Bosons with three-body repulsion on the kagome lattice at filling 1/2

Each site of the infinite kagome lattice (corner-sharing triangles) holds any number of bosons, n = b†b. A site has 4 neighbours.
H = −Σ_⟨ij⟩ K_ij + Σ u_i, with K_ij = b_i†b_j + h.c. and u = 2n(n − 1)(n − 2).
Bound e, the lowest energy per site at mean density ⟨n⟩ = 1/2.

Bounds and percentage ranges are rounded outwards (lower ends down, upper ends up). Gaps and other percentages come from the printed numbers.

Anderson's bound writes H as a sum of overlapping cluster Hamiltonians h, each at least its lowest level. A chemical potential handles the density: replacing u by v = u + 4n shifts e by 2. Each h conserves N = Σ n, so small N can be diagonalized (levels at or near the minimum are rounded down, to certified floors). For the tail of large N, h is bounded by a sum of one-site floors, since ±K_ij ≤ n_i + n_j.
A bond has h = −K₁₂ + ¼(v₁ + v₂). On |1, 1⟩, |2, 0⟩ (symmetrized) it is [2, −2; −2, 2]. For N = 0…2 the lowest levels are 0, −0.0001, −0.0001. For whole n the floor is 0.5n³ − 1.5n² + n ≥ 0 on each end, so h ≥ 0 for all N. So e ≥ −2 + 2 × (−0.0001) ≥ −2.001.

For the star of bonds around a site, let h be 0.52u + 1.9n at the centre, plus the mean of 0.48u + 1.86n − 2K over its 4 neighbours. For N = 0…6 the lowest levels are 0, −0.048, −0.0966, −0.0968, −0.031, 0.113, 0.349, and none is below 0.700 from there to N = 10. For whole n the floor is 1.04n³ − 3.12n² + 1.98n ≥ n − 2.2 on the centre and 0.24n³ − 0.72n² + 0.445n ≥ n − 2.07 on each of 4 tips, so h ≥ N − 10.48, which is at least 0.52 from N = 11 on. The stars add up to H with u replaced by u + 3.76n, so e ≥ −1.88 − 0.0968 ≥ −1.977.

Trial states bound e from above. The best Gutzwiller product of one-site states that was found has probabilities P(0), P(1), … ≈ 0.585, 0.334, 0.078, 0.003, <0.001, … with |⟨b⟩| = 0.70. From its unrounded amplitudes, on-site energy 0.039 and hopping −1.95 give e ≤ −1.911. Products of clusters of 2 sites, holding 1/4 of the bonds, give −1.913. Those of 3 sites, holding 1/2 of the bonds, give −1.916.

In the table, a cluster's bonds first have equal weights within a class, each with its share of its ends. Then each u, n and bond gets its own weight. The chemical potential is optimized for every entry. Sectors up to the listed N are certified one by one, on symmetric states, which hold the lowest level by Perron–Frobenius. A double star is a bond and every bond that touches it. A star's rim is the bonds among its tips. 'With all neighbours' adds every adjacent site, and all bonds among them. An asterisk means that the tail's floor is reached, so a higher N could do better. Gaps from the reweighted bounds to −1.916 are relative to T = 1.95, the size of the hopping energy in the cluster product.
clusters | sites | N ≤ | states in the largest sector | e ≥ (equal) | e ≥ (reweighted) | gap | seconds
bonds | 2 | 24 | 13 | −2.001 | −2.001 | 4.4% | 0.1
triangles | 3 | 6 | 7 | −2.001 | −2.001 | 4.4% | 0.06
stars | 5 | 10 | 94 | −1.977 | −1.977 | 3.1% | 0.2
stars with their rims | 5 | 10 | 174 | −1.978 | −1.977 | 3.1% | 0.3
double stars | 7 | 14 | 6668 | −1.963 | −1.963 | 2.4% | 3
bonds with all neighbours | 7 | 14 | 6668 | −1.966 | −1.963 | 2.4% | 2
triangles with all neighbours | 9 | 17 | 38114 | −2.001* | −2.001* | 4.4% | 15

Once averaged over the lattice's symmetries, a state has the same ⟨n⟩, ⟨u⟩ and ⟨K⟩ throughout each class, and reweighting exploits that. The optimum of the equally weighted double stars has these uncertified averages:
part | averages | its best share of the class's u or K
α: 2 sites of degree 4 | ⟨n⟩ = 0.50, ⟨u⟩ = 0.018 | 0.65
β: 1 site of degree 2 | ⟨n⟩ = 0.50, ⟨u⟩ = 0.017 | 0.11
γ: 4 sites of degree 1 | ⟨n⟩ = 0.49, ⟨u⟩ = 0.014 | 0.24
1 bond α–α | ⟨K⟩ = 0.99 | 0.26
2 bonds α–β | ⟨K⟩ = 1.00 | 0.22
4 bonds α–γ | ⟨K⟩ = 0.99 | 0.52
After reweighting, ⟨u⟩ = 0.017 on sites and ⟨K⟩ = 0.99 on bonds. Leaving the weights of n, of u or of the bonds unoptimized gives −1.963, −1.963 or −1.963. With all weights free, also making equivalent sites agree on every P(n) up to n = 4 adds nothing visible. At the reweighted optimum (−1.963) the 7-site cluster has N = 3 and 4 with weights 0.50 and 0.50, and P(n) ≈ 0.574, 0.354, 0.071, 0.001, <0.001, … on a site of degree 4, against 0.583, 0.337, 0.077, 0.003, <0.001, … in the cluster product. Thus −1.963 ≤ e ≤ −1.916, and the Gutzwiller bound is too high by 0.25% to 2.7% of T.

With the hopping scaled by s, using reweighted double stars:
s | e ≥ | Gutzwiller e ≤ | its largest |⟨b⟩|
1/4 | −0.486 | −0.466 | 0.69
1/2 | −0.976 | −0.942 | 0.69
3/4 | −1.468 | −1.424 | 0.70
5/4 | −2.458 | −2.399 | 0.70
3/2 | −2.954 | −2.890 | 0.70
2 | −3.948 (limited by the tail) | −3.875 | 0.70
As e is concave in s, the true hopping energy at s = 1 is at least (−3.948 + 1.916)/1 = −2.032 and at most (−1.916 + 0.486)/0.75 < −1.906.